Handy–Bessis bounds for the potential x³ − 0.1x² + x on x > 0

A particle is held in x > 0 by a hard wall, where ψ = 0. It has H = ½p² + V, with V = x³ − 0.1x² + x and ħ = m = 1. Bound the lowest level, E₀.

Bounds, including derived ones, are rounded outwards (lower ones down, upper ones up). Unless stated otherwise, widths come from the printed numbers.

The lowest state has no node, so μₜ = ∫xᵗψ dx are the moments of a positive measure. For a test function h, (H − E)h = R with
  R = −0.5h″ + (x³ − 0.1x² + x − E)h.
At E = E₀, ∫Rψ dx = −σh(0), where σ = 0.5|ψ′| at x = 0. Taking h = xᵗ gives
  μₜ₊₃ − 0.1μₜ₊₂ + μₜ₊₁ − Eμₜ − 0.5t(t − 1)μₜ₋₂ + σδₜ₀ = 0
With μ₀ = 1, in terms of E, μ₁, μ₂ and μ₃,
  σ = E − μ₁ + 0.1μ₂ − μ₃
  μ₄ = Eμ₁ − μ₂ + 0.1μ₃
  μ₅ = 1 + 0.1Eμ₁ − 0.1μ₂ + Eμ₂ − 0.99μ₃
  μ₆ = 0.1 + 3μ₁ − 0.99Eμ₁ + 0.99μ₂ + 0.1Eμ₂ − 0.199μ₃ + Eμ₃

Their Hankel matrix must be positive, also when weighted by x. For instance,
  μ₂μ₄ − μ₃² = Eμ₁μ₂ − μ₂² + 0.1μ₂μ₃ − μ₃² ≥ 0
  μ₃μ₅ − μ₄² = μ₃ − E²μ₁² + 2Eμ₁μ₂ − 0.1Eμ₁μ₃ − μ₂² + 0.1μ₂μ₃ + Eμ₂μ₃ − μ₃² ≥ 0
Where that fails, some h has R > 0 and is not negative at a wall, which the integral above forbids at E₀. At E = 2.3,
  h = x³ − 4x² + 4.2x + 0.1
  h″ = 6x − 8
  R = x⁶ − 4.1x⁵ + 5.6x⁴ − 6.62x³ + 13.39x² − 12.56x + 3.77
R is positive for x > 0, with minimum 0.039 at x ≈ 0.680. As h > 0 too, the local energy E + R/h exceeds E, and E₀ > 2.3 (Barta).
At E = 3.3,
  h = x⁵ − 5.3x⁴ + 8.5x³ − 1.6x² − 4.2x + 0.03
  h″ = 20x³ − 63.6x² + 51x − 3.2
  R = x⁸ − 5.4x⁷ + 10.03x⁶ − 11.05x⁵ + 21.95x⁴ − 39.2x³ + 32.877x² − 11.61x + 1.501
R is positive for x > 0, with minimum 0.066 at x ≈ 1.11. Here h(0) = 0.03, and h changes sign at x ≈ 0.00712 and 1.73. Kept only where h < 0, so that hR < 0, the test function is a trial state of energy below E, so E₀ < 3.3.
The table has the best bounds found as more moments are used, each with an exactly checked h. Diagonalization guides the search for E. The interval's width is relative to the first excitation energy, E₁ − E₀ ≈ 4.24.

moments up to | matrix size | E₀ | width | seconds
x⁴ | 3 | ≥ −0.1 | — | 0.03
x⁶ | 4 | ≥ 2.4 | — | 0.03
x⁸ | 5 | [2.5, 3.21] | 0.17 | 0.04
x¹⁰ | 6 | [2.973, 3.16] | 0.044 | 0.06
x¹² | 7 | [3.001, 3.031] | 0.0071 | 0.07
x¹⁴ | 8 | [3.0161, 3.0206] | 0.0011 | 0.1
x¹⁶ | 9 | [3.01817, 3.01884] | 1.6×10⁻⁴ | 0.09
x²⁰ | 11 | [3.0183836, 3.018408] | 5.8×10⁻⁶ | 0.2
x²⁴ | 13 | [3.01838697, 3.01838756] | 1.4×10⁻⁷ | 0.2

With moments up to x¹⁰: leaving out the matrix weighted by x changes the unrounded width by less than 3%. Any positive factor may multiply both the measure and the test function, which changes the recursion. With moments up to x¹⁰, and factors scaled to the diagonalized state's size:

factor | E₀ | width
exp(−0.8x) | [2.978, 3.08] | 0.024
exp(−2x) | [2.96, 3.041] | 0.019
exp(−5x) | [2.90, 3.047] | 0.035
exp(−0.4x²) | [3.007, 3.028] | 0.0050
exp(−x²) | [3.01795, 3.0193] | 3.2×10⁻⁴
exp(−3x²) | ≤ 3.44 | —

With the factor exp(−x²),
  R = −0.5h″ + 2xh′ + (x³ − 2.1x² + x + 1 − E)h
  μₜ₊₃ − 2.1μₜ₊₂ + μₜ₊₁ + [(2t + 1) − E]μₜ − 0.5t(t − 1)μₜ₋₂ + σδₜ₀ = 0
At E = 2.9,
  h = x³ − 0.5x² + 50x + 0.1
  h′ = 3x² − x + 50
  h″ = 6x − 1
  R = x⁶ − 2.6x⁵ + 52.05x⁴ − 101.3x³ + 48.74x² + 2.1x + 0.31
R is positive for x > 0, with minimum 0.25 at x ≈ 1.03. Also h > 0, so E₀ > 2.9.
At E = 3.03,
  h = x⁵ − 0.6x⁴ − 1.27x³ − 0.05x² − 26x + 0.004
  h′ = 5x⁴ − 2.4x³ − 3.81x² − 0.1x − 26
  h″ = 20x³ − 7.2x² − 7.62x − 0.1
  R = x⁸ − 2.7x⁷ + 0.99x⁶ + 9.987x⁵ − 30.747x⁴ + 39.5121x³ − 22.5069x² + 4.594x + 0.04188
R is positive for x > 0, with minimum 0.0095 at x ≈ 0.606. Here h(0) = 0.004, and h changes sign at x ≈ 1.54×10⁻⁴ and 2.59, so E₀ < 3.03.

moments up to | E₀ with this factor | width | seconds
x⁴ | ≥ 0.9 | — | 0.3
x⁶ | [2.93, 3.21] | 0.066 | 0.04
x⁸ | [2.994, 3.029] | 0.0083 | 0.05
x¹⁰ | [3.01795, 3.0193] | 3.2×10⁻⁴ | 0.07
x¹² | [3.01817, 3.018400] | 5.4×10⁻⁵ | 0.07
x¹⁴ | [3.018380, 3.0183910] | 2.6×10⁻⁶ | 0.07
x¹⁶ | [3.01838699, 3.01838761] | 1.5×10⁻⁷ | 0.09

Together, these bounds put E₀ in [3.01838699, 3.01838756]. E₀ is concave in the coefficient of x³ in V, with slope ⟨x³⟩. The same method gives E₀ ≥ 2.9374488 at 0.9 and E₀ ≥ 3.0952008 at 1.1. The chords to E₀ ≤ 3.01838756 at 1 put ⟨x³⟩ in [0.768, 0.810], and diagonalization gives 0.788.

Let E* be the lowest level for V = x³ − 0.1x² + 0.5x. With test functions exp(−x²) h,
  R = −0.5h″ + 2xh′ + (x³ − 2.1x² + 0.5x + 1 − E)h
  μₜ₊₃ − 2.1μₜ₊₂ + 0.5μₜ₊₁ + [(2t + 1) − E]μₜ − 0.5t(t − 1)μₜ₋₂ + σδₜ₀ = 0
  σ = −1 + E − 0.5μ₁ + 2.1μ₂ − μ₃
  μ₄ = −3μ₁ + Eμ₁ − 0.5μ₂ + 2.1μ₃
  μ₅ = 1 − 6.3μ₁ + 2.1Eμ₁ − 6.05μ₂ + Eμ₂ + 3.91μ₃
At E = 2.46,
  h = x³ − 0.3x² + 8x + 0.04
  h′ = 3x² − 0.6x + 8
  h″ = 6x − 0.6
  R = x⁶ − 2.4x⁵ + 9.13x⁴ − 12.37x³ + 3.154x² + 1.34x + 0.2416
R is positive for x > 0, with minimum 0.070 at x ≈ 0.949. Also h > 0, so E* > 2.46.
At E = 2.62,
  h = x⁵ − 4x³ − 0.1x² − 25x + 0.001
  h′ = 5x⁴ − 12x² − 0.2x − 25
  h″ = 20x³ − 24x − 0.2
  R = x⁸ − 2.1x⁷ − 3.5x⁶ + 16.68x⁵ − 26.79x⁴ + 24.931x³ − 12.7401x² + 2.5005x + 0.09838
R is positive for x > 0, with minimum 0.0014 at x ≈ 0.707. Here h(0) = 0.001, and h changes sign at x ≈ 4.00×10⁻⁵ and 2.72, so E* < 2.62.
Moments up to x¹⁶ put E* in [2.61240140, 2.6124022], and E* − E₀ in [−0.40598616, −0.40598479].